Concavity between exact solutions for a sextic potential on the line

(a) A particle on the line has H = −d²/dx² + V with V = x⁶/16 + x⁴ + 5x²/4 (ħ²/2m = 1). E₀ is its lowest energy among odd states. Enclose E₀ using nearby potentials whose lowest states are known in closed form.
(b) As in (a), with V = 4x⁶ + 8x⁴ − 18x².

Bounds, including those on roots, are rounded outwards (lower ones down, upper ones up). Gaps and percentages come from the rounded numbers as printed.

(a) Writing ψ = xf(|x|) makes f a radial function in 3 dimensions, with ∇²f = f″ + 2f′/x and weight x². Below, x stands for |x|.

Let λ be the coefficient of x² in V, here 5/4. The lowest level E(λ) is a minimum of linear functions, so it is concave. With φ = e^(−x⁴/16 − x²),
  Hφ = [(λ − 11/4)x² + 6]φ
  H(x²φ) = [(λ − 7/4)x⁴ + 14x² − 6]φ
  H(x⁴φ) = [(λ − 3/4)x⁶ + 22x⁴ − 20x²]φ
  H(x⁶φ) = [(λ + 1/4)x⁸ + 30x⁶ − 42x⁴]φ
At λ = 11/4 − N, H keeps polynomials of degree N in x², times φ. The N + 1 eigenfunctions so found have at most N nodes in x > 0, so they are the lowest.

N = 0, λ = 11/4: E = 6.

N = 1, λ = 7/4: the matrix [[6, −6], [−1, 14]] has the characteristic polynomial E² − 20E + 78, with lowest root 10 − √22, between 5.3095 and 5.3096.

N = 2, λ = 3/4: the matrix [[6, −6, 0], [−2, 14, −20], [0, −1, 22]] has the characteristic polynomial E³ − 42E² + 492E − 1464, with lowest root between 4.5541 and 4.5542.

N = 3, λ = −1/4: the matrix [[6, −6, 0, 0], [−3, 14, −20, 0], [0, −2, 22, −42], [0, 0, −1, 30]] has the characteristic polynomial E⁴ − 72E³ + 1684E² − 14352E + 33588, with lowest root between 3.7172 and 3.7173.

The chord from N = 1 to 2 lies under the curve, so E₀ ≥ (1/2)(5.3095) + (1/2)(4.5541) ≥ 4.9318. The chord from N = 3 to 2, continued, lies over it: E₀ ≤ (3/2)(4.5542) − (1/2)(3.7172) ≤ 4.9727. The chord from N = 0 to 1, continued, lies over it: E₀ ≤ (3/2)(5.3096) − (1/2)(6) ≤ 4.9644.

A trial state does better. Take f = (1 + 2x²/3)φ with φ = e^(−11x²/8), so that f′/φ = −11x³/6 − 17x/12. Averaging over the normalized φ², ⟨xⁿ⁺²⟩/⟨xⁿ⟩ = 2(n + 3)/11, so ⟨x²⟩ = 6/11, ⟨x⁴⟩ = 60/121, ⟨x⁶⟩ = 840/1331, ⟨x⁸⟩ = 15120/14641 and ⟨x¹⁰⟩ = 30240/14641. Then
  norm = ⟨4x⁴/9 + 4x²/3 + 1⟩ = 80/363 + 8/11 + 1 = 707/363
  kinetic = ⟨121x⁶/36 + 187x⁴/36 + 289x²/144⟩ = 70/33 + 85/33 + 289/264 = 139/24
  potential = ⟨x¹⁰/36 + 19x⁸/36 + 281x⁶/144 + 8x⁴/3 + 5x²/4⟩ = 840/14641 + 7980/14641 + 9835/7986 + 160/121 + 15/22 = 168580/43923
and E₀ ≤ (139/24 + 168580/43923)/(707/363) < 4.9443.

So 4.9318 ≤ E₀ ≤ 4.9443, a gap of 0.25% of the height above the bottom of the well. Numerically (uncertified) E₀ ≈ 4.94089. On the same scale the lower bound misses it by 0.18%, and the upper bounds 4.9727, 4.9644 and 4.9443 by 0.64%, 0.48% and 0.069%.

(b) Let λ be the coefficient of x² in V, here −18. With φ = e^(−x⁴/2 − x²),
  Hφ = [(λ + 6)x² + 6]φ
  H(x²φ) = [(λ + 14)x⁴ + 14x² − 6]φ
  H(x⁴φ) = [(λ + 22)x⁶ + 22x⁴ − 20x²]φ
  H(x⁶φ) = [(λ + 30)x⁸ + 30x⁶ − 42x⁴]φ
At λ = −8N − 6, H keeps polynomials of degree N in x², times φ.

N = 0, λ = −6: E = 6.

N = 1, λ = −14: the matrix [[6, −6], [−8, 14]] has the characteristic polynomial (E − 2)(E − 18), with lowest root 2.

N = 2, λ = −22: the matrix [[6, −6, 0], [−16, 14, −20], [0, −8, 22]] has the characteristic polynomial E³ − 42E² + 268E + 1224, with lowest root between −3.0274 and −3.0273.

N = 3, λ = −30: the matrix [[6, −6, 0, 0], [−24, 14, −20, 0], [0, −16, 22, −42], [0, 0, −8, 30]] has the characteristic polynomial E⁴ − 72E³ + 984E² + 8160E − 77040, with lowest root between −9.3752 and −9.3751.

The chord from N = 1 to 2 lies under the curve, so E₀ ≥ (1/2)(2) + (1/2)(−3.0274) ≥ −0.5137. The chord from N = 3 to 2, continued, lies over it: E₀ ≤ (3/2)(−3.0273) − (1/2)(−9.3752) ≤ 0.1467. The chord from N = 0 to 1, continued, lies over it: E₀ ≤ (3/2)(2) − (1/2)(6) ≤ 0.

A trial state does better. Take f = (1 + 5x²)φ with φ = e^(−5x²/2), so that f′/φ = 5x − 25x³. Averaging over the normalized φ², ⟨xⁿ⁺²⟩/⟨xⁿ⟩ = (n + 3)/10, so ⟨x²⟩ = 3/10, ⟨x⁴⟩ = 3/20, ⟨x⁶⟩ = 21/200, ⟨x⁸⟩ = 189/2000 and ⟨x¹⁰⟩ = 2079/20000. Then
  norm = ⟨25x⁴ + 10x² + 1⟩ = 15/4 + 3 + 1 = 31/4
  kinetic = ⟨625x⁶ − 250x⁴ + 25x²⟩ = 525/8 − 75/2 + 15/2 = 285/8
  potential = ⟨100x¹⁰ + 240x⁸ − 366x⁶ − 172x⁴ − 18x²⟩ = 2079/200 + 567/25 − 3843/100 − 129/5 − 27/5 = −7311/200
and E₀ ≤ (285/8 − 7311/200)/(31/4) = −3/25 = −0.12.

So −0.5137 ≤ E₀ ≤ −0.1200, a gap of 5.7% of the height above the bottom of the well (6.96). Numerically (uncertified) E₀ ≈ −0.36536. On the same scale the lower bound misses it by 2.1%, and the upper bounds 0.1467, 0.0000 and −0.1200 by 7.4%, 5.2% and 3.5%.